Raising a lower bound a few operators at a time: one C–H σ bond and two C–O σ bonds of the cation C[OH+]C

The cation C₂H₇O⁺ (SMILES C[OH+]C, with its heavy atoms numbered from the left). Bond lengths in Å: C1–O, O–C3 1.45; C1–H5 1.09. We keep 6 electrons in 6 localized RHF/cc-pVDZ orbitals, and freeze the other 20. Filled in the mean field: 1 = σ(C1–O), 2 = σ(O–C3), 3 = σ(C1–H5). Empty: 4 = σ*(C1–O), 5 = σ*(O–C3), 6 = σ*(C1–H5).

Let a_p and b_p remove an up and a down electron from orbital p, and E_pq = a_p†a_q + b_p†b_q. Then H = Σ h_pq E_pq + ½ Σ (pq|rs) (E_pq E_rs − δ_qr E_ps) is defined by these rounded integrals, with h_pq = h_qp and (pq|rs) = (qp|rs) = (rs|pq). Any others are set to zero. That can drop small repulsion integrals. With that and the rounding, this H is only a model of the active space. Energies are in millihartree.
h11 = −3939, h22 = −3718, h33 = −2909, h44 = −2713, h55 = −2283, h66 = −2000, h12 = −286, h13 = −133, h14 = 247, h15 = −26, h16 = −1, h23 = −16, h24 = 61, h25 = −444, h26 = 27, h34 = −130, h35 = −3, h36 = −230, h45 = 21, h46 = −112, h56 = 3
(11|11) = 840, (11|22) = 580, (11|33) = 379, (11|44) = 657, (11|55) = 453, (11|66) = 377, (22|22) = 840, (22|33) = 264, (22|44) = 453, (22|55) = 657, (22|66) = 260, (33|33) = 713, (33|44) = 462, (33|55) = 232, (33|66) = 640, (44|44) = 646, (44|55) = 363, (44|66) = 456, (55|55) = 646, (55|66) = 228, (66|66) = 630
(12|12) = 36, (13|13) = 9, (14|14) = 162, (15|15) = 19, (16|16) = 10, (24|24) = 19, (25|25) = 162, (34|34) = 30, (36|36) = 153, (45|45) = 11, (46|46) = 27
(11|12) = 37, (11|13) = 18, (11|14) = −121, (11|16) = −12, (11|24) = −24, (11|25) = 149, (11|34) = 40, (11|36) = 82, (11|45) = 9, (11|46) = 26, (22|12) = 37, (22|13) = 8, (22|14) = −149, (22|15) = 24, (22|16) = −14, (22|25) = 121, (22|26) = −13, (22|34) = 27, (22|36) = 33, (22|45) = 9, (22|46) = 22, (33|12) = 10, (33|14) = 82, (33|16) = 24, (33|24) = −16, (33|25) = 23, (33|46) = 8, (44|12) = 15, (44|13) = 13, (44|24) = −21, (44|25) = 104, (44|34) = 19, (44|36) = 113, (44|45) = 8, (55|12) = 15, (55|14) = −104, (55|15) = 21, (55|16) = −9, (55|26) = −8, (55|34) = 20, (55|36) = 23, (55|45) = 8, (55|46) = 16, (66|14) = 80, (66|16) = 19, (66|24) = −16, (66|25) = 26, (66|36) = −12
(12|14) = −14, (12|15) = 21, (12|24) = −21, (12|25) = 14, (12|45) = −15, (13|14) = 8, (13|34) = 15, (13|36) = 11, (13|46) = 12, (14|16) = 13, (14|24) = −8, (14|25) = −66, (14|36) = 33, (14|46) = −10, (15|24) = −13, (15|25) = −8, (15|45) = −12, (16|34) = 11, (16|46) = 13, (24|45) = 12, (25|36) = 11, (34|46) = 24

E₀ is the lowest energy of this finite-basis H for 6 electrons with total spin 0. ⟨H⟩ is linear in the moments γ_pq = ⟨E_pq⟩ and Γ(pq|rs) = ⟨E_pq E_rs⟩ − δ_qr γ_ps, the spin-free one- and two-electron reduced density matrices (RDMs). As H is real, we can take the state to be real, with γ_pq = γ_qp and Γ(pq|rs) = Γ(rs|pq) = Γ(qp|sr). Minimizing ⟨H⟩ over all values of the moments that meet a chosen set of necessary conditions is a semidefinite program, and gives a lower bound (the variational 2-RDM method, or bootstrap).

Our operators are the excitations E_pq, the triplet excitations M_pq = √6 b_p†a_q, the singlet pairs S_pq = b_q a_p + b_p a_q, the triplet pairs T_pq = √6 a_q a_p, the hole pairs S† and T†, and c_p = √2 a_p and c†. The square roots only clear fractions. Averaging a state over all directions of its spin leaves γ and Γ unchanged, so we always do so, for trial states too. Then γ and Γ determine the averages of our operators' products. Normal ordering gives
⟨E_pq†E_rs⟩ = δ_pr γ_qs + Γ(qp|rs)
⟨M_pq†M_rs⟩ = 3δ_pr γ_qs − Γ(qp|rs) − 2Γ(qs|rp)

The N-representability conditions that we impose are:
- Sum rules, two for the number of electrons and one for the total spin: Σ γ_pp = 6, Σ_r Γ(pq|rr) = 5γ_pq and Σ_r Γ(pr|rq) = −γ_pq.
- Box bounds: 0 ≤ γ_pp ≤ 2, 0 ≤ Γ(pp|qq) ≤ 4, and any other γ is within ±1 and Γ within ±2.
- ⟨A†A⟩ ≥ 0 for each single operator A above.
- The square O†O has ⟨O†O⟩ ≥ 0 for every real combination O of the operators in a chosen basis, so that their moment matrix ⟨A†B⟩ is positive semidefinite. It has a block for each type of operator, and the constant 1 counts as type E. Complete blocks give the P (S, T), Q (S†, T†) and G (E, M) conditions.

This H is small enough to diagonalize, so we do that first. To make a trial state, we take the main kets of the exact lowest state, and optimize and round their amplitudes. This trial state, which we don't normalize, gives an upper bound. In its kets, pq creates the singlet pair a_p†b_q† + a_q†b_p†, and pp creates a_p†b_p†.
ψ = 500|11 22 33⟩ − 44|11 22 66⟩ − 39|11 33 55⟩ − 39|22 33 44⟩ + 9|14 25 33⟩ − 8|14 22 36⟩ − 7|11 22 44⟩ + 6|14 22 33⟩ − 5|11 26 33⟩ − 5|12 33 44⟩ − 5|12 33 55⟩ − 4|11 25 33⟩ − 4|11 33 44⟩ − 4|12 33 45⟩ − 4|16 22 34⟩ − 4|22 33 55⟩ + 4|22 44 66⟩ + 4|33 44 55⟩ − 3|11 25 36⟩ + 3|11 55 66⟩ − 3|15 22 33⟩ − 3|22 33 46⟩ − 2|13 22 44⟩ − 2|13 22 66⟩ + 2|16 22 33⟩ − |14 25 66⟩
Its energy is U ≈ −13984.830, and its correlation energy, counted from its first ket, is 48. The orbitals hold 1.98, 1.98, 1.98, 0.02, 0.02 and 0.02 electrons. By the gap we mean U minus the lower bound, and by a gain or loss a rise or fall of the lower bound. We also solve with complete blocks beforehand, and use that bound and E₀ to judge our progress and decide when to stop.

We start from 72 operators, and add 9 by a quick search that, after each solve, takes the candidate with the highest estimated gain per operator. That gives this basis:
Complete blocks: S, S†, T, T†
Block E: E11, E14, E25, E33, E36, E41, E52, E63, E66
The bound is then −14000.26.

At each step we look for single operators or small groups that would rule out the current minimizer, and shortlist them, mainly by cheap estimates that use ψ. We try each candidate by solving again, and keep the one that raises the bound most per operator. Those that we show or work through are picked afterwards: the winner, and a sample that favours large gains and violations. Choices are made before rounding, and ties or very near ties are broken arbitrarily. Gains, losses and computed bounds follow from the rounded gaps, so a very small gain or loss shows as zero. Moments, matrix entries, weights and other diagnostics are each rounded from unrounded values, so they can disagree in the last digits, or show as zero when small. Numbers are computed in floating point unless they are called proved. Proved bounds are rounded outwards, and the windows between them come from the printed numbers, as do percentages. By the minimizer we mean the optimal moments, taken near their analytic centre if they aren't unique.

The dual solution is a certificate: it writes ⟨H⟩ as the bound plus nonnegative terms, such as weighted squares. A term's slack is its value in ψ, so the slacks add up to the gap and show where the bound, or ψ, falls short. In a tight certificate, an operator's square can therefore have a large weight only if the operator nearly annihilates ψ. A certificate's split into squares isn't unique, so squares that we quote in different places can come from different splits.

Step 1. The gap is 15.43. We try 29 candidates.
Slack in each block or other part of the certificate, leaving out any that rounds to zero: single operators 0.1, E 3.3, S 4.0, S† 4.4, T 2.1, T† 1.5.
Terms with most slack, taking at most one from each block: the square of E14 − 0.49 E25 − 0.41 E11 + 0.39 E33 + … with weight 331 has 2.6; the square of T46 − 0.95 T34 − 0.16 T14 + 0.15 T25 + … with weight 29 has 1.3.
The off-diagonal moments that lower the minimizer's energy most, relative to ψ, are Γ(14|14) = −0.21 (−0.15 in ψ; coefficient 162 in ⟨H⟩, counting every term with this moment), Γ(25|25) = −0.19 (−0.15 in ψ; coefficient 162 in ⟨H⟩), Γ(36|36) = −0.21 (−0.17 in ψ; coefficient 153 in ⟨H⟩) and Γ(14|55) = 0.022 (−0.001 in ψ; coefficient −208 in ⟨H⟩).
As a check, we then solve for each operator not yet in block E, with these gains: the constant → 2.62; E12 → 0.12; E13 → 0.02; E15 → 0.12; E16 → 0.26; E21 → 0.23; E22 → 2.30; E23 → 0.08; E24 → 0.12; E26 → 0.03; E31 → 0.03; E32 → 0.07; E34 → 0.03; E35 → 0.01; E42 → 0.13; E43 → 0.02; E44 → 1.97; E45 → 0.05; E46 → 0.08; E51 → 0.13; E53 → 0.00; E54 → 0.00; E55 → 1.59; E56 → 0.03; E61 → 0.24; E62 → 0.00; E64 → 0.04; E65 → 0.00.
The best of these is also the best of our candidates. We keep the constant.

If a square averages to −v at the minimizer, forcing it up to zero should raise the bound by about kv²/2, where k is its stiffness. A new operator often gains more than that, since it allows other squares too. One extra solve gives the stiffness of every square: 1/k = gᵀ(∇²Φ)⁻¹g, where g is the gradient of that average with respect to the independent moments, and Φ = −μ Σ log det is the interior-point solver's barrier, summed over the blocks and scalar inequalities, at the central path's point with μ = gap/200.

Step 2. The gap is 12.81. We try 29 candidates, and show 6.
The minimizer has Γ(36|55) = 0.016 (0.000 in ψ; coefficient 46 in ⟨H⟩) and Γ(44|55) = 0.032 (0.002 in ψ). For A = E36, B = E55, C = E44 and D = E63,
⟨A†A⟩ = γ66 + Γ(36|63) = 0.022
⟨A†B⟩ = Γ(36|55) = 0.016, ⟨B†B⟩ = γ55 + Γ(55|55) = 0.041
⟨A†C⟩ = Γ(36|44) = −0.012, ⟨B†C⟩ = Γ(44|55) = 0.032, ⟨C†C⟩ = γ44 + Γ(44|44) = 0.047
⟨A†D⟩ = Γ(36|36) = −0.200, ⟨B†D⟩ = Γ(36|55) = 0.02, ⟨C†D⟩ = Γ(36|44) = −0.01, ⟨D†D⟩ = γ33 + Γ(36|63) = 1.98
So O = A − 0.6B + 0.5C + 0.1D has ⟨O†O⟩ = −0.025, against 0.017 in ψ.
Adding E44 and E55 would give the enlarged matrix the lowest eigenvalue −0.017, whose eigenvector's square has stiffness 5300, which suggests a gain of 0.77. They gain 2.16, and separately they gain 1.69 and 0.41.
Other candidates:
add | lowest eigenvector of the enlarged matrix | eigenvalue −v | eigenvector's square in ψ | k | kv²/2 | gain
E16 | 0.7 E16 − 0.6 E25 + 0.3 E14 + 0.09 E33 + … | −0.014 | 0.0015 | 1400 | 0.14 | 0.31
E32 | 0.8 E36 + 0.5 E32 + 0.1 E11 + 0.1 E14 + … | −0.0032 | 0.0057 | 4800 | 0.02 | 0.08
E44 | 0.8 E36 + 0.4 E44 + 0.2 E11 − 0.4 + … | −0.0066 | 0.0013 | 25000 | 0.54 | 1.69
M11, M22 | 0.8 M11 + 0.6 M22 | −0.019 | 0.0068 | 3500 | 0.63 | 0.93
M11, M55, M66 | 0.7 M11 − 0.6 M66 − 0.5 M55 | −0.029 | 0.0064 | 1300 | 0.55 | 0.63
We keep E44, which counts the electrons in σ*(C1–O). The sum E11 + E44 counts the electrons in σ(C1–O) and σ*(C1–O) together, and that number fluctuates much less than its parts: its variance is 0.0019 in ψ, against 0.029 for E44 alone. The new certificate has E44 in the square of E14 + 0.82 E33 + 0.75 E36 + 0.54 E44 + 0.23 E11 + 0.1 E63 − 2.12 + …, with weight 133, and its cross terms with E44 supply 123 of the coefficient 226 of Γ(36|44) in ⟨H⟩.

Step 3. The gap is 11.12. We try 31 candidates, and show 7.
Slack by part: single operators 0.4, E 1.5, S 2.9, S† 4.1, T 1.0, T† 1.2.
Off the diagonal, the energy is lowered most by Γ(14|14) = −0.187 (−0.155 in ψ; coefficient 162 in ⟨H⟩), Γ(25|25) = −0.184 (−0.154 in ψ; coefficient 162 in ⟨H⟩) and Γ(36|36) = −0.195 (−0.174 in ψ; coefficient 153 in ⟨H⟩).
The minimizer has Γ(25|25) = −0.184 (−0.154 in ψ; coefficient 162 in ⟨H⟩) and Γ(26|62) = −0.0195 (−0.0160 in ψ; coefficient 0 in ⟨H⟩). For A = E26, B = E25, C = E52 and D = E41,
⟨A†A⟩ = γ66 + Γ(26|62) = 0.0005
⟨A†B⟩ = γ56 + Γ(25|62) = −0.0016, ⟨B†B⟩ = γ55 + Γ(25|52) = 0.0225
⟨A†C⟩ = Γ(25|26) = −0.001, ⟨B†C⟩ = Γ(25|25) = −0.184, ⟨C†C⟩ = γ22 + Γ(25|52) = 1.98
⟨A†D⟩ = Γ(14|26) = 0.018, ⟨B†D⟩ = Γ(14|25) = 0.093, ⟨C†D⟩ = Γ(14|52) = −0.02, ⟨D†D⟩ = γ11 + Γ(14|41) = 1.98
So O = A + 0.8B + 0.08C − 0.05D has ⟨O†O⟩ = −0.0028, against 0.0027 in ψ.
Adding E26 would give eigenvalue −0.0042 and stiffness 2200, so we expect 0.02. It gains 0.05.
Other candidates:
add | eigenvector | −v | in ψ | k | kv²/2 | gain
E16 | 0.7 E16 − 0.6 E25 + 0.3 E14 + 0.1 E33 + … | −0.010 | 0.0012 | 1600 | 0.08 | 0.36
E22 | 0.7 E36 − 0.5 E33 + 0.4 E22 − 0.3 E66 + … | −0.0061 | 0.0052 | 11000 | 0.20 | 0.47
E23 | 0.8 E14 + 0.5 E23 − 0.09 E33 + 0.08 E41 + … | −0.0051 | 0.0051 | 2100 | 0.03 | 0.06
E55 | 0.8 E36 − 0.4 E55 + 0.3 E44 − 0.2 E33 + … | −0.0072 | 0.0069 | 6200 | 0.16 | 0.47
E56 | 0.9 E14 + 0.3 E56 + 0.3 E36 + 0.1 E25 + … | −0.0017 | 0.0025 | 1800 | <0.01 | 0.02
M11, M22 | 0.7 M11 + 0.7 M22 | −0.017 | 0.0065 | 4900 | 0.71 | 1.10
We keep M11 and M22. The new certificate has M11 in the square of M11 + 0.82 M22, with weight 68.

Step 4. The gap is 10.02. We try 29 candidates, and show 11.
Terms with most slack: the square of E14 − 0.94 E25 + 0.59 E33 − 0.99 + … with weight 212 has 1.0; the square of S46 + 0.68 S34 − 0.27 S36 + 0.2 S16 + … with weight 62 has 0.9; the square of S34† + 0.58 S11† + 0.52 S14† + 0.45 S13† + … with weight 39 has 0.8.
(a) The minimizer has Γ(44|44) = 0.020 (0.013 in ψ) and Γ(14|41) = 0.0050 (0.0016 in ψ; coefficient 162 in ⟨H⟩). For A = M44 and B = M11,
⟨A†A⟩ = 3γ44 − 3Γ(44|44) = 0
⟨A†B⟩ = −Γ(11|44) − 2Γ(14|41) = −0.017, ⟨B†B⟩ = 3γ11 − 3Γ(11|11) = 0.005
So O = A + 0.9B has ⟨O†O⟩ = −0.027, against 0.0043 in ψ.
Adding M44 would give eigenvalue −0.019 and stiffness 2200, so we expect 0.40. It gains 0.45.
(b) The minimizer has Γ(22|36) = −0.019 (−0.001 in ψ; coefficient 66 in ⟨H⟩). For A = E36, B = E22, C = E33 and D = E63,
⟨A†A⟩ = γ66 + Γ(36|63) = 0.0209
⟨A†B⟩ = Γ(22|36) = −0.0193, ⟨B†B⟩ = γ22 + Γ(22|22) = 3.960
⟨A†C⟩ = γ36 + Γ(33|36) = −0.0059, ⟨B†C⟩ = Γ(22|33) = 3.9422, ⟨C†C⟩ = γ33 + Γ(33|33) = 3.959
⟨A†D⟩ = Γ(36|36) = −0.191, ⟨B†D⟩ = Γ(22|36) = −0.019, ⟨C†D⟩ = Γ(33|36) = −0.003, ⟨D†D⟩ = γ33 + Γ(36|63) = 1.98
So O = A + 0.4B − 0.4C + 0.1D has ⟨O†O⟩ = −0.0040, against 0.011 in ψ.
Adding E22 would give eigenvalue −0.0071 and stiffness 8600, so we expect 0.22. It gains 0.49.
Gains from other candidates: E24 → 0.10; E26 → 0.05; E31 → 0.04; E32 → 0.04; E34 → 0.07; E42 → 0.11; E51 → 0.11; E55 → 0.49; M66 → 0.04.
We keep E22, which counts the electrons in σ(O–C3).

Step 5. The gap is 9.53. We try 29 candidates, and show 9.
(a) The minimizer has Γ(16|52) = 0.009 (−0.001 in ψ; coefficient 0 in ⟨H⟩) and Γ(16|25) = 0.04 (0.00 in ψ; coefficient 0 in ⟨H⟩). For A = E25, B = E16, C = E41 and D = E52,
⟨A†A⟩ = γ55 + Γ(25|52) = 0.022
⟨A†B⟩ = Γ(16|52) = 0.0091, ⟨B†B⟩ = γ66 + Γ(16|61) = 0.004
⟨A†C⟩ = Γ(14|25) = 0.106, ⟨B†C⟩ = Γ(14|16) = −0.028, ⟨C†C⟩ = γ11 + Γ(14|41) = 1.99
⟨A†D⟩ = Γ(25|25) = −0.174, ⟨B†D⟩ = Γ(16|25) = 0.035, ⟨C†D⟩ = Γ(14|52) = −0.02, ⟨D†D⟩ = γ22 + Γ(25|52) = 1.99
So O = A − 0.9B − 0.1C + 0.1D has ⟨O†O⟩ = −0.018, against 0.0077 in ψ.
Adding E16 would give eigenvalue −0.014 and stiffness 1100, so we expect 0.11. It gains 0.29.
(b) The minimizer has Γ(44|44) = 0.020 (0.013 in ψ), Γ(14|41) = 0.0050 (0.0016 in ψ; coefficient 162 in ⟨H⟩), γ11 = 1.980, γ44 = 0.020, Γ(11|11) = 1.979 and Γ(11|44) = 0.008. For O = M44 + 0.9 M11,
⟨O†O⟩ = [3γ44 − 3Γ(44|44)] + 0.81[3γ11 − 3Γ(11|11)] − 1.8[Γ(11|44) + 2Γ(14|41)] = 0.000 + 0.002 − 0.032 = −0.030, against 0.0043 in ψ.
Adding M44 would give eigenvalue −0.019 and stiffness 2300, so we expect 0.42. It gains 0.49.
Gains from other candidates: E13 → 0.08; E15 → 0.02; E32 → 0.05; E42 → 0.12; E54 → 0.02; M14 and M41 → 0.24; M31 → 0.08.
We keep M44, which flips the spin in σ*(C1–O).

Step 6. The gap is 9.04. We try 29 candidates, and show 8.
(a) The minimizer has Γ(16|34) = −0.12 (0.00 in ψ; coefficient 22 in ⟨H⟩) and Γ(36|36) = −0.193 (−0.174 in ψ; coefficient 153 in ⟨H⟩). For A = M36, B = M63 and C = M41,
⟨A†A⟩ = 3γ66 − 2Γ(33|66) − Γ(36|63) = 0.055
⟨A†B⟩ = −3Γ(36|36) = 0.579, ⟨B†B⟩ = 3γ33 − 2Γ(33|66) − Γ(36|63) = 5.93
⟨A†C⟩ = −Γ(14|36) − 2Γ(16|34) = 0.29, ⟨B†C⟩ = −2Γ(13|64) − Γ(14|63) = 0.01, ⟨C†C⟩ = 3γ11 − 2Γ(11|44) − Γ(14|41) = 5.93
So O = A − 0.1B − 0.05C has ⟨O†O⟩ = −0.016, against 0.012 in ψ.
Adding M36, M41 and M63 would give eigenvalue −0.018 and stiffness 3600, so we expect 0.58. They gain 0.99, and separately they gain 0.04, 0.04 and 0.00.
(b) The minimizer has Γ(16|52) = 0.009 (−0.001 in ψ; coefficient 0 in ⟨H⟩) and Γ(16|25) = 0.04 (0.00 in ψ; coefficient 0 in ⟨H⟩). For A = E16, B = E25, C = E41 and D = E52,
⟨A†A⟩ = γ66 + Γ(16|61) = 0.002
⟨A†B⟩ = Γ(16|52) = 0.0087, ⟨B†B⟩ = γ55 + Γ(25|52) = 0.021
⟨A†C⟩ = Γ(14|16) = −0.031, ⟨B†C⟩ = Γ(14|25) = 0.103, ⟨C†C⟩ = γ11 + Γ(14|41) = 1.98
⟨A†D⟩ = Γ(16|25) = 0.036, ⟨B†D⟩ = Γ(25|25) = −0.170, ⟨C†D⟩ = Γ(14|52) = −0.02, ⟨D†D⟩ = γ22 + Γ(25|52) = 1.99
So O = A − B + 0.1C − 0.1D has ⟨O†O⟩ = −0.022, against 0.0077 in ψ.
Adding E16 would give eigenvalue −0.016 and stiffness 1200, so we expect 0.15. It gains 0.42.
Gains from other candidates: E32 → 0.06; E34 → 0.04; E35 → 0.05; M16 → 0.05; M25 → 0.06; M66 → 0.13.
We keep E16, which moves an electron from σ*(C1–H5) to σ(C1–O). Since E16 puts an electron into the nearly full σ(C1–O), it nearly annihilates ψ, and its square averages to only 0.0003 there. The new certificate has E16 in the square of E33 + 0.83 E66 + 0.52 E16 − 2.03 + …, with weight 50.

Step 7. The gap is 8.62. We try 31 candidates, and show 6.
add | eigenvector | −v | in ψ | k | kv²/2 | gain
E23, E24, E54 | 0.6 E24 − 0.5 E36 − 0.4 E23 + 0.3 E54 + … | −0.019 | 0.0053 | 690 | 0.12 | 0.13
E24 | 0.7 E36 − 0.7 E24 + 0.2 E14 + 0.09 E63 + … | −0.012 | 0.0018 | 530 | 0.04 | 0.05
E26, E43 | 0.8 E16 + 0.6 E26 − 0.1 E14 + 0.1 E25 + … | −0.019 | 0.011 | 1600 | 0.29 | 0.33
M33 | 0.8 M33 − 0.5 M44 + 0.2 M11 + 0.1 M22 | −0.0076 | 0.0049 | 2800 | 0.08 | 0.21
M36, M41, M63 | M36 − 0.1 M63 + 0.09 M44 − 0.06 M22 + … | −0.017 | 0.013 | 4400 | 0.64 | 0.86
M66 | 0.7 M66 + 0.6 M44 − 0.3 M11 − 0.2 M22 | −0.012 | 0.0062 | 2000 | 0.14 | 0.15
We keep M36, M41 and M63. To see why M36 and M63 go together, note that M36|11 22 66⟩ = −M63|11 22 33⟩. These kets have amplitudes −44 and 500 in ψ, so they cancel in M36 − 0.088 M63. Its square averages to 0.00055 in ψ, against 0.046 for M36 alone. The new certificate has M63 in the square of M36 − 0.09 M63 − 0.03 M41 − 0.03 M44 + …, with weight 95, and its cross terms with M63 supply 53 of the coefficient 153 of Γ(36|36) in ⟨H⟩.

Step 8. The gap is 7.76. We try 25 candidates, and show 11.
(a) The minimizer has Γ(33|44) = 0.021 (0.031 in ψ) and Γ(44|44) = 0.018 (0.013 in ψ). For A = M33 and B = M44,
⟨A†A⟩ = 3γ33 − 3Γ(33|33) = 0
⟨A†B⟩ = −Γ(33|44) − 2Γ(34|43) = 0.015, ⟨B†B⟩ = 3γ44 − 3Γ(44|44) = 0.006
So O = A − 0.8B has ⟨O†O⟩ = −0.020, against 0.0078 in ψ.
Adding M33 would give eigenvalue −0.014 and stiffness 1700, so we expect 0.17. It gains 0.19.
(b) The minimizer has Γ(16|25) = −0.06 (0.00 in ψ; coefficient 0 in ⟨H⟩) and Γ(14|52) = −0.017 (−0.013 in ψ; coefficient −132 in ⟨H⟩). For A = E14, B = E25, C = E36 and D = E61,
⟨A†A⟩ = γ44 + Γ(14|41) = 0.0220
⟨A†B⟩ = Γ(14|52) = −0.0168, ⟨B†B⟩ = γ55 + Γ(25|52) = 0.0204
⟨A†C⟩ = Γ(14|63) = 0.0093, ⟨B†C⟩ = Γ(25|63) = 0.0023, ⟨C†C⟩ = γ66 + Γ(36|63) = 0.0194
⟨A†D⟩ = Γ(14|16) = −0.034, ⟨B†D⟩ = Γ(16|25) = −0.063, ⟨C†D⟩ = Γ(16|36) = 0.027, ⟨D†D⟩ = γ11 + Γ(16|61) = 1.97
So O = A + B − 0.6C + 0.06D has ⟨O†O⟩ = −0.0046, against 0.0088 in ψ.
Adding E61 would give eigenvalue −0.0033 and stiffness 13000, so we expect 0.07. It gains 0.20.
Gains from other candidates: E15 → 0.00; E24, E42 and E54 → 0.17; E26 → 0.03; E34 → 0.18; E54 → 0.00; M14 → 0.20; M25 → 0.05; M46 → 0.05; M64 → 0.05.
We keep E61, which moves an electron from σ(C1–O) to σ*(C1–H5).

Step 9. The gap is 7.56. We try 26 candidates, and show 10.
Off the diagonal, the energy is lowered most by γ34 = 0.014 (0.000 in ψ; coefficient −260 in ⟨H⟩), Γ(14|25) = 0.104 (0.087 in ψ; coefficient −132 in ⟨H⟩) and Γ(14|14) = −0.168 (−0.155 in ψ; coefficient 162 in ⟨H⟩).
add | eigenvector | −v | in ψ | k | kv²/2 | gain
E24 | 0.7 E24 − 0.7 E36 − 0.1 E25 − 0.1 E63 + … | −0.013 | 0.0028 | 500 | 0.04 | 0.07
E26 | 0.7 E16 + 0.6 E26 − 0.4 E14 + 0.2 E25 + … | −0.0036 | 0.0010 | 2400 | 0.02 | 0.03
E34 | 0.7 E34 + 0.5 E25 − 0.2 E33 − 0.2 E66 + … | −0.010 | 0.0033 | 1100 | 0.06 | 0.32
M14 | 0.7 M14 + 0.7 M36 − 0.09 M63 − 0.08 M41 + … | −0.021 | 0.0063 | 750 | 0.17 | 0.20
M33 | 0.8 M33 − 0.5 M44 + 0.3 M11 + 0.1 M22 + … | −0.014 | 0.0056 | 1800 | 0.18 | 0.21
M34 | 0.7 M44 − 0.5 M36 − 0.3 M22 − 0.2 M34 + … | −0.0013 | 0.0050 | 15000 | 0.01 | 0.05
M54 | 0.8 M36 − 0.5 M44 − 0.4 M54 + 0.2 M22 + … | −0.0035 | 0.0093 | 1100 | 0.01 | 0.04
M62 | 0.8 M22 + 0.5 M11 − 0.3 M44 − 0.013 M62 + … | −0.00095 | 0.0074 | 46000 | 0.02 | 0.06
M64 | 0.8 M44 − 0.5 M22 + 0.2 M64 − 0.2 M36 + … | −0.0021 | 0.0076 | 8200 | 0.02 | 0.07
M66 | 0.8 M66 + 0.6 M44 − 0.2 M11 − 0.1 M22 + … | −0.0047 | 0.0051 | 2100 | 0.02 | 0.02
We keep E34, which moves an electron from σ*(C1–O) to σ(C1–H5). Since E34 takes an electron from the nearly empty σ*(C1–O), it nearly annihilates ψ, and its square averages to only 0.0006 there. The new certificate has E34 in the square of E33 + 0.81 E66 − 0.74 E14 − 0.67 E34 − 0.63 E11 + …, with weight 35, and its cross terms with E34 supply 30 of the coefficient 80 of Γ(11|34) in ⟨H⟩.

Step 10. The gap is 7.24. We try 31 candidates, and show 7.
Gains from some candidates: E13 and E46 → 0.10; E23 and E24 → 0.11; M14 → 0.15; M14, M25 and M52 → 0.38; M15 → 0.02; M25 → 0.05; M33 → 0.12.
A larger group can help where its members can't. So when progress is slow, we may also add many of a block's operators at once, and repeatedly drop those that the certificate needs least. Of the groups along the way that are small enough for one step (never over 14) and keep over 15% of the gain that the pruning starts with, we take the one that gains most per operator. Blocks that are hardly violated or lack fewer than four operators are left out. A dash means that the operators added gain too little to be worth pruning, or that pruning left no such group.
block | lowest eigenvalue if complete | missing operators | gain from all | group left by pruning | its gain | per operator
E | −0.016 | 22 | 1.75 | E12, E13, E15, E21, E24, E31, E42, E43, E45, E46, E51, E54, E55, E64 | 1.35 | 0.10
M | −0.049 | 30 | 1.59 | M14, M55 | 0.26 | 0.13
We keep M14, which moves an electron from σ*(C1–O) to σ(C1–O) and flips its spin.

Step 11. The gap is 7.09. We try 38 candidates, and show 12.
(a) The minimizer has Γ(33|44) = 0.021 (0.031 in ψ) and Γ(44|44) = 0.018 (0.013 in ψ). For A = M33 and B = M44,
⟨A†A⟩ = 3γ33 − 3Γ(33|33) = 0
⟨A†B⟩ = −Γ(33|44) − 2Γ(34|43) = 0.0057, ⟨B†B⟩ = 3γ44 − 3Γ(44|44) = 0.007
So O = A − 0.6B has ⟨O†O⟩ = −0.0043, against 0.0054 in ψ.
Adding M33 would give eigenvalue −0.0062 and stiffness 4000, so we expect 0.08. It gains 0.11.
(b) The minimizer has Γ(13|64) = −0.018 (−0.007 in ψ; coefficient 24 in ⟨H⟩). For A = E13, B = E31, C = E46 and D = E64,
⟨A†A⟩ = γ33 + Γ(13|31) = 0.012
⟨A†B⟩ = Γ(13|13) = 0.008, ⟨B†B⟩ = γ11 + Γ(13|31) = 0.012
⟨A†C⟩ = Γ(13|64) = −0.018, ⟨B†C⟩ = Γ(13|46) = 0.000, ⟨C†C⟩ = γ66 + Γ(46|64) = 0.014
⟨A†D⟩ = Γ(13|46) = 0.000, ⟨B†D⟩ = Γ(13|64) = −0.018, ⟨C†D⟩ = Γ(46|46) = 0.009, ⟨D†D⟩ = γ44 + Γ(46|64) = 0.015
So O = A − B + C − 0.9D has ⟨O†O⟩ = −0.050, against 0.030 in ψ.
Adding E13, E31, E46 and E64 would give eigenvalue −0.014 and stiffness 3700, so we expect 0.36. They gain 0.82.
Gains from other candidates: E15 → 0.02; E21 → 0.07; E24 → 0.06; E35 → 0.04; M16 and M55 → 0.16; M21 → 0.03; M24 → 0.04; M25 and M52 → 0.23; M62 → 0.05; M64 → 0.04.
We keep E13, E31, E46 and E64.

Step 12. The gap is 6.27. We try 30 candidates, and show 8.
Terms with most slack: the square of E33 + 0.91 E66 + 0.66 E14 − 1.76 + … with weight 212 has 1.0; the square of S12† − 0.17 S11† + 0.15 S15† − 0.12 S22† + … with weight 157 has 0.6.
(a) The minimizer has Γ(33|44) = 0.024 (0.031 in ψ) and Γ(44|44) = 0.017 (0.013 in ψ). For A = M33 and B = M44,
⟨A†A⟩ = 3γ33 − 3Γ(33|33) = 0
⟨A†B⟩ = −Γ(33|44) − 2Γ(34|43) = 0.012, ⟨B†B⟩ = 3γ44 − 3Γ(44|44) = 0.007
So O = A − 0.7B has ⟨O†O⟩ = −0.013, against 0.0065 in ψ.
Adding M33 would give eigenvalue −0.010 and stiffness 2700, so we expect 0.14. It gains 0.22.
(b) The minimizer has Γ(12|66) = 0.016 (0.000 in ψ; coefficient 0 in ⟨H⟩). For A = M16 and B = M26,
⟨A†A⟩ = 3γ66 − 2Γ(11|66) − Γ(16|61) = 0.013
⟨A†B⟩ = −2Γ(12|66) − Γ(16|62) = −0.026, ⟨B†B⟩ = 3γ66 − 2Γ(22|66) − Γ(26|62) = 0.020
So O = A + 0.9B has ⟨O†O⟩ = −0.018, against 0.0026 in ψ.
Adding M16 and M26 would give eigenvalue −0.014 and stiffness 690, so we expect 0.07. They gain 0.06, and separately they gain 0.01 and 0.01.
Gains from other candidates: E15 → 0.02; E42 → 0.13; E43 → 0.11; M25 and M52 → 0.21; M54 → 0.03; M55 → 0.21.
We keep M33, which flips the spin in σ(C1–H5). The new certificate has M33 in the square of M33 − 0.33 M44 + 0.18 M36 + 0.08 M11 + …, with weight 42.

Step 13. The gap is 6.05. We try 29 candidates, and show 10.
(a) The minimizer has Γ(11|55) = 0.017 (0.027 in ψ) and Γ(55|55) = 0.0152 (0.0126 in ψ). For A = M55 and B = M11,
⟨A†A⟩ = 3γ55 − 3Γ(55|55) = 0.0064
⟨A†B⟩ = −Γ(11|55) − 2Γ(15|51) = 0.0124, ⟨B†B⟩ = 3γ11 − 3Γ(11|11) = 0.012
So O = A − 0.8B has ⟨O†O⟩ = −0.0058, against 0.012 in ψ.
Adding M55 would give eigenvalue −0.0057 and stiffness 4700, so we expect 0.08. It gains 0.13.
(b) The minimizer has Γ(66|66) = 0.0176 (0.0154 in ψ). For A = M33, B = M66 and C = M11,
⟨A†A⟩ = 3γ33 − 3Γ(33|33) = 0.0015
⟨A†B⟩ = −Γ(33|66) − 2Γ(36|63) = −0.0028, ⟨B†B⟩ = 3γ66 − 3Γ(66|66) = 0.0031
⟨A†C⟩ = −Γ(11|33) − 2Γ(13|31) = −0.0041, ⟨B†C⟩ = −Γ(11|66) − 2Γ(16|61) = 0.0015, ⟨C†C⟩ = 3γ11 − 3Γ(11|11) = 0.012
So O = A + 0.6B + 0.2C has ⟨O†O⟩ = −0.0015, against 0.0018 in ψ.
Adding M66 would give eigenvalue −0.0028 and stiffness 11000, so we expect 0.04. It gains 0.13.
(c) The minimizer has Γ(15|63) = 0.010 (0.000 in ψ; coefficient 0 in ⟨H⟩). For A = E15, B = E36 and C = E63,
⟨A†A⟩ = γ55 + Γ(15|51) = 0.003
⟨A†B⟩ = Γ(15|63) = 0.010, ⟨B†B⟩ = γ66 + Γ(36|63) = 0.019
⟨A†C⟩ = Γ(15|36) = 0.02, ⟨B†C⟩ = Γ(36|36) = −0.18, ⟨C†C⟩ = γ33 + Γ(36|63) = 1.98
So O = A − B − 0.1C has ⟨O†O⟩ = −0.018, against 0.0030 in ψ.
Adding E15 would give eigenvalue −0.012 and stiffness 320, so we expect 0.02. It gains 0.04.
Gains from other candidates: E21 → 0.08; E24 → 0.04; E42 → 0.12; E54 → 0.01; M25, M34 and M52 → 0.26; M25 and M52 → 0.21; M46 → 0.04.
We keep M55, which flips the spin in σ*(O–C3).

Step 14. The gap is 5.92. We try 32 candidates, and show 8.
Slack by part: E 1.9, M 1.0, S 0.7, S† 1.1, T 0.6, T† 0.6.
add | eigenvector | −v | in ψ | k | kv²/2 | gain
E15 | 0.7 E15 − 0.7 E36 − 0.1 E46 + 0.1 E34 + … | −0.012 | 0.0009 | 280 | 0.02 | 0.05
E42 | 0.9 E16 + 0.4 E14 + 0.1 E34 − 0.04 E42 + … | −0.0024 | 0.0029 | 3400 | 0.01 | 0.14
M16, M26 | 0.7 M16 + 0.6 M26 + 0.3 M55 + 0.1 M14 + … | −0.016 | 0.0019 | 690 | 0.09 | 0.09
M23 | 0.5 M11 − 0.5 M55 + 0.5 M33 + 0.3 M23 + … | −0.0022 | 0.0061 | 3300 | 0.01 | 0.02
M24 | 0.8 M36 − 0.5 M24 − 0.3 M33 + 0.2 M55 + … | −0.012 | 0.0025 | 300 | 0.02 | 0.07
M25, M52 | 0.7 M25 − 0.5 M14 − 0.4 M36 − 0.2 M44 + … | −0.020 | 0.0058 | 130 | 0.03 | 0.24
M42 | 0.6 M14 + 0.5 M22 − 0.5 M44 + 0.016 M42 + … | −0.0013 | 0.0043 | 21000 | 0.02 | 0.05
M52 | 0.8 M14 + 0.4 M36 + 0.3 M55 + 0.03 M52 + … | −0.0048 | 0.0055 | 5700 | 0.07 | 0.14
We keep E42, which moves an electron from σ(O–C3) to σ*(C1–O).

Step 15. The gap is 5.78. We try 29 candidates.
As a check, we then solve for each operator not yet in block E, with these gains: E12 → 0.07; E15 → 0.04; E21 → 0.05; E23 → 0.03; E24 → 0.03; E26 → 0.05; E32 → 0.02; E35 → 0.02; E43 → 0.07; E45 → 0.06; E51 → 0.12; E53 → 0.01; E54 → 0.02; E55 → 0.00; E56 → 0.01; E62 → 0.10; E65 → 0.03.
And for each not yet in block M: M12 → 0.03; M13 → 0.01; M15 → 0.04; M16 → 0.04; M21 → 0.07; M23 → 0.02; M24 → 0.05; M25 → 0.04; M26 → 0.01; M31 → 0.01; M32 → 0.02; M34 → 0.01; M35 → 0.01; M42 → 0.03; M43 → 0.02; M45 → 0.08; M46 → 0.05; M51 → 0.05; M52 → 0.18; M53 → 0.02; M54 → 0.04; M56 → 0.01; M61 → 0.02; M62 → 0.06; M64 → 0.04; M65 → 0.01; M66 → 0.00.
The best of these is also the best of our candidates. We keep M52, which moves an electron from σ(O–C3) to σ*(O–C3) and flips its spin. The new certificate has M52 in the square of M14 + 0.4 M55 + 0.16 M33 + 0.03 M52 + …, with weight 53, and its cross terms with M52 supply −5.7 of the coefficient −26 of Γ(15|24) in ⟨H⟩.

Step 16. The gap is 5.60. We try 27 candidates, and show 6.
Off the diagonal, the energy is lowered most by γ34 = 0.015 (0.000 in ψ; coefficient −260 in ⟨H⟩), Γ(14|25) = 0.107 (0.087 in ψ; coefficient −132 in ⟨H⟩), γ14 = 0.0175 (0.0209 in ψ; coefficient 494 in ⟨H⟩) and Γ(14|14) = −0.165 (−0.155 in ψ; coefficient 162 in ⟨H⟩).
Gains from some candidates: E15 → 0.06; E62 → 0.09; M16 and M26 → 0.17; M21 → 0.07; M25 → 0.11; M45 → 0.07.
We again try pruning whole blocks.
block | lowest eigenvalue if complete | missing operators | gain from all | group left by pruning | its gain | per operator
E | −0.018 | 17 | 1.19 | E15, E21, E24, E51, E54, E55 | 0.57 | 0.10
M | −0.026 | 26 | 0.89 | M25, M51 | 0.26 | 0.13
We keep M25 and M51.

At steps 7 and 8 we also tried adding many operators at once and pruning them, but got no better small group. With 23 operators added, the bound is −13990.17 and the gap is 5.34. We stop here to keep the program small.

To judge what completing one block would gain, we can add up kv²/2 over the negative eigenvectors that it would have at the last minimizer:
block | lowest eigenvalue | Σ kv²/2 | gain
E | −0.013 | 0.31 | 1.81
M | −0.025 | 0.39 | 0.63
Completing every block, which gives all of P, Q and G, would leave a gap of 3.12. Adding the T1 and T2 conditions as well, ⟨O†O + OO†⟩ ≥ 0 for every cubic O, would leave 0.416.

To see which of the first 15 choices still matter, we take each out of the final basis in turn:
operators | gain when added | loss if removed now
1 | 2.62 | 1.15
E44 | 1.69 | 2.36
M11, M22 | 1.10 | 0.53
E22 | 0.49 | 0.62
M44 | 0.49 | 0.37
E16 | 0.42 | 0.35
M36, M41, M63 | 0.86 | 1.90
E61 | 0.20 | 0.17
E34 | 0.32 | 0.20
M14 | 0.15 | 0.71
E13, E31, E46, E64 | 0.82 | 0.96
M33 | 0.22 | 0.15
M55 | 0.13 | 0.20
E42 | 0.14 | 0.19
M52 | 0.18 | 0.33

The sum-of-squares certificate for the conditions that we chose, rounded to rational numbers and verified in exact arithmetic, proves E₀ ≥ −13990.17. These are some of its main squares:
weight | operator | slack
437 | E25 − 0.17 E14 − 0.13 E33 − 0.13 E66 + … | 0.3
393 | E14 + 0.39 E33 + 0.37 E66 − 0.97 + … | 0.3
358 | E36 + 0.17 E44 + 0.12 E11 − 0.31 + … | 0.1
262 | E33 + 0.97 E66 + 0.37 E44 − 2.35 + … | 0.7
137 | S11† − 0.15 S14† + 0.12 S12† + 0.11 S33† + … | 0.2
62 | M36 − 0.3 M44 + 0.28 M14 − 0.26 M55 + … | 0.1
The sum E33 + E66 counts the electrons in σ(C1–H5) and σ*(C1–H5) together, and that number fluctuates much less than its parts: its variance is 0.0011 in ψ, against 0.032 for E33 alone.

With the trial state, we have proved −13990.17 ≤ E₀ ≤ −13984.82, a window of 5.35, or 11% of ψ's correlation energy. Our earlier diagonalization gave E₀ ≈ −13985.22, so the lower bound is off by 4.95 and the upper by 0.40.